Anticommuting sets for a compass model on a graph of five sites and seven bonds

Each site has a spin ½ with Pauli matrices X, Y, Z, and a string is a product of these. Enclose the lowest eigenvalue E₀ of
  (a) H = −3Y₁Y₂ − 3Z₁Z₃ − 4Z₂Z₃ − 3X₂X₄ − 3Z₂Z₅ − 3Y₃Y₄ − 3X₃X₅
  (b) H = −X₁X₂ − Y₁Y₃ − Z₂Z₃ − Y₂Y₄ − Z₂Z₅ − X₃X₄ − X₃X₅
  (c) H = −Z₁Z₂ − 2Y₁Y₃ − X₂X₃ − Y₂Y₄ − 2X₂X₅ − X₃X₄ − Z₃Z₅

Bounds are rounded outwards (lower ones down, upper ones up). Percentages come from the rounded numbers as printed.

(a) Giving each term its own lowest eigenvalue, E₀ ≥ −22. These terms anticommute:
  Y₁Y₂ with Z₁Z₃, Z₂Z₃, X₂X₄, Z₂Z₅
  Z₁Z₃ with Y₃Y₄, X₃X₅
  Z₂Z₃ with X₂X₄, Y₃Y₄, X₃X₅
  X₂X₄ with Z₂Z₅, Y₃Y₄
  Z₂Z₅ with X₃X₅
  Y₃Y₄ with X₃X₅
A sum Σ aP of mutually anticommuting strings squares to Σ a², so it is at least −√(Σ a²). Splitting the terms into such groups,
  −3Y₁Y₂ − 4Z₂Z₃ − 3X₂X₄ ≥ −√(9 + 16 + 9) = −√34
  −3Z₁Z₃ − 3Y₃Y₄ − 3X₃X₅ ≥ −√(9 + 9 + 9) = −3√3
  −3Z₂Z₅ ≥ −3
and E₀ ≥ −3 − 3√3 − √34 ≥ −14.0272.

Putting a = ⟨P⟩ gives Σ⟨P⟩² ≤ 1 on any such set. These inequalities can be added with weights, even where the sets overlap. The weighted sets
  2 × {Y₁Y₂, Z₂Z₃, X₂X₄}
  3 × {Z₁Z₃, Y₃Y₄, X₃X₅}
  2 × {Z₂Z₃, Y₃Y₄, X₃X₅}
  3 × {Y₁Y₂, X₂X₄, Z₂Z₅}
add up to 5⟨Y₁Y₂⟩² + 3⟨Z₁Z₃⟩² + 4⟨Z₂Z₃⟩² + 5⟨X₂X₄⟩² + 3⟨Z₂Z₅⟩² + 5⟨Y₃Y₄⟩² + 5⟨X₃X₅⟩² ≤ 10. By Cauchy–Schwarz, with each squared coupling divided by its coefficient in that sum,
  ⟨H⟩² ≤ 10·(9/5 + 9/3 + 16/4 + 9/5 + 9/3 + 9/5 + 9/5) = 172,
so E₀ ≥ −2√43 ≥ −13.1149.

For an upper bound, start from the uniform mixture with Z₁Z₃ = Z₂Z₃ = Z₂Z₅ = 1. With c = cos θ and s = sin θ, U = exp(iθG/2) has U†PU = cP + i·sPG if P anticommutes with G. Apply U in turn for
  G = Y₂X₄Z₅, c₁ = 12/13, s₁ = −5/13
  G = Z₁X₃Y₄, c₂ = 12/13, s₂ = 5/13
  G = Y₁X₂Z₅, c₃ = 24/25, s₃ = 7/25
  G = Z₁Y₃X₅, c₄ = 24/25, s₄ = −7/25
Only products of the fixed strings have nonzero means in the starting state, so ⟨Y₁Y₂⟩ = c₁s₃c₄ = 2016/8125, ⟨Z₁Z₃⟩ = c₂c₃c₄ = 6912/8125, ⟨Z₂Z₃⟩ = c₁c₂c₃c₄ = 82944/105625, ⟨X₂X₄⟩ = −s₁c₂ = 60/169, ⟨Z₂Z₅⟩ = c₁c₃c₄ = 6912/8125, ⟨Y₃Y₄⟩ = s₂ = 5/13, ⟨X₃X₅⟩ = −c₂c₃s₄ = 2016/8125. This gives ⟨H⟩ = −3·(2016/8125) − 3·(6912/8125) − 4·(82944/105625) − 3·(60/169) − 3·(6912/8125) − 3·(5/13) − 3·(2016/8125) ≤ −11.9529.

Hence −13.1149 ≤ E₀ ≤ −11.9529, a gap of 9.7% of the trial energy's depth below the spectrum's mean (at 0). Numerically (uncertified) E₀ ≈ −12.8051, so the upper bound has 73% of the slack.

(b) Term by term, E₀ ≥ −7. These terms anticommute:
  X₁X₂ with Y₁Y₃, Z₂Z₃, Y₂Y₄, Z₂Z₅
  Y₁Y₃ with Z₂Z₃, X₃X₄, X₃X₅
  Z₂Z₃ with Y₂Y₄, X₃X₄, X₃X₅
  Y₂Y₄ with Z₂Z₅, X₃X₄
  Z₂Z₅ with X₃X₅
Grouping the terms,
  −X₁X₂ − Y₂Y₄ − Z₂Z₅ ≥ −√(1 + 1 + 1) = −√3
  −Z₂Z₃ − Y₁Y₃ − X₃X₄ ≥ −√(1 + 1 + 1) = −√3
  −X₃X₅ ≥ −1
and E₀ ≥ −1 − 2√3 ≥ −4.4642.

The weighted sets
  2 × {Y₁Y₃, Z₂Z₃, X₃X₄}
  1 × {Z₂Z₃, Y₂Y₄, X₃X₄}
  3 × {Y₁Y₃, Z₂Z₃, X₃X₅}
  4 × {X₁X₂, Y₂Y₄, Z₂Z₅}
add up to 4⟨X₁X₂⟩² + 5⟨Y₁Y₃⟩² + 6⟨Z₂Z₃⟩² + 5⟨Y₂Y₄⟩² + 4⟨Z₂Z₅⟩² + 3⟨X₃X₄⟩² + 3⟨X₃X₅⟩² ≤ 10. By Cauchy–Schwarz,
  ⟨H⟩² ≤ 10·(1/4 + 1/5 + 1/6 + 1/5 + 1/4 + 1/3 + 1/3) = 52/3,
so E₀ ≥ −2√39/3 ≥ −4.1634.

For an upper bound, start from the uniform mixture with X₁X₂ = X₃X₄ = X₃X₅ = 1. Apply U in turn for
  G = X₁Y₂Z₅, c₁ = 15/17, s₁ = 8/17
  G = Y₂X₃Z₄, c₂ = 12/13, s₂ = −5/13
  G = Z₂Y₃X₄, c₃ = 12/13, s₃ = 5/13
  G = Y₁Z₃X₄, c₄ = 24/25, s₄ = −7/25
Then ⟨X₁X₂⟩ = c₁c₂c₃c₄ = 10368/14365, ⟨Y₁Y₃⟩ = −c₂c₃s₄ = 1008/4225, ⟨Z₂Z₃⟩ = c₂s₃ = 60/169, ⟨Y₂Y₄⟩ = −s₂c₄ = 24/65, ⟨Z₂Z₅⟩ = s₁c₂ = 96/221, ⟨X₃X₄⟩ = c₂c₃c₄ = 3456/4225, ⟨X₃X₅⟩ = c₁c₃c₄ = 864/1105. This gives ⟨H⟩ = −10368/14365 − 1008/4225 − 60/169 − 24/65 − 96/221 − 3456/4225 − 864/1105 ≤ −3.7188.

Hence −4.1634 ≤ E₀ ≤ −3.7188, a gap of 12% of the trial energy's depth below the spectrum's mean (at 0). Numerically E₀ ≈ −3.8814, so the lower bound has 63% of the slack.

(c) Term by term, E₀ ≥ −9. These terms anticommute:
  Z₁Z₂ with Y₁Y₃, X₂X₃, Y₂Y₄, X₂X₅
  Y₁Y₃ with X₂X₃, X₃X₄, Z₃Z₅
  X₂X₃ with Y₂Y₄, Z₃Z₅
  Y₂Y₄ with X₂X₅, X₃X₄
  X₂X₅ with Z₃Z₅
  X₃X₄ with Z₃Z₅
Grouping the terms,
  −Z₁Z₂ − Y₂Y₄ − 2X₂X₅ ≥ −√(1 + 1 + 4) = −√6
  −2Y₁Y₃ − X₃X₄ − Z₃Z₅ ≥ −√(4 + 1 + 1) = −√6
  −X₂X₃ ≥ −1
and E₀ ≥ −1 − 2√6 ≥ −5.8990.

The weighted sets
  1 × {Z₁Z₂, Y₁Y₃, X₂X₃}
  6 × {Z₁Z₂, Y₂Y₄, X₂X₅}
  3 × {Y₁Y₃, X₂X₃, Z₃Z₅}
  4 × {Y₁Y₃, X₃X₄, Z₃Z₅}
add up to 7⟨Z₁Z₂⟩² + 8⟨Y₁Y₃⟩² + 4⟨X₂X₃⟩² + 6⟨Y₂Y₄⟩² + 6⟨X₂X₅⟩² + 4⟨X₃X₄⟩² + 7⟨Z₃Z₅⟩² ≤ 14. By Cauchy–Schwarz,
  ⟨H⟩² ≤ 14·(1/7 + 4/8 + 1/4 + 1/6 + 4/6 + 1/4 + 1/7) = 89/3,
so E₀ ≥ −5.4468.

For an upper bound, take these blocks side by side (unnormalized, with Z = 1 on ↑):
  2|↑↑⟩ + 2|↑↓⟩ + 5|↓↑⟩ − 5|↓↓⟩ on sites 1 and 3, with ⟨Z₁⟩ = ⟨X₃⟩ = −21/29, ⟨Z₃⟩ = 0, ⟨Y₁Y₃⟩ = 20/29
  3|↑↑↑⟩ − 3|↑↑↓⟩ − 4|↑↓↑⟩ + 4|↑↓↓⟩ − 5|↓↑↑⟩ + 5|↓↑↓⟩ + 4|↓↓↑⟩ − 4|↓↓↓⟩ on sites 2, 4 and 5, with ⟨X₂⟩ = −31/33, ⟨Z₂⟩ = −8/33, ⟨X₄⟩ = −32/33, ⟨Z₅⟩ = 0, ⟨X₂X₅⟩ = 31/33, ⟨Y₂Y₄⟩ = 8/33
A term's mean is the product of its parts' means in the blocks. This gives ⟨H⟩ = −(−21/29)·(−8/33) − 2·(20/29) − (−31/33)·(−21/29) − 8/33 − 2·(31/33) − (−21/29)·(−32/33) = −4841/957 ≤ −5.0585.

Hence −5.4468 ≤ E₀ ≤ −5.0585, a gap of 7.7% of the trial energy's depth below the spectrum's mean (at 0). Numerically E₀ ≈ −5.3679, so the upper bound has 80% of the slack.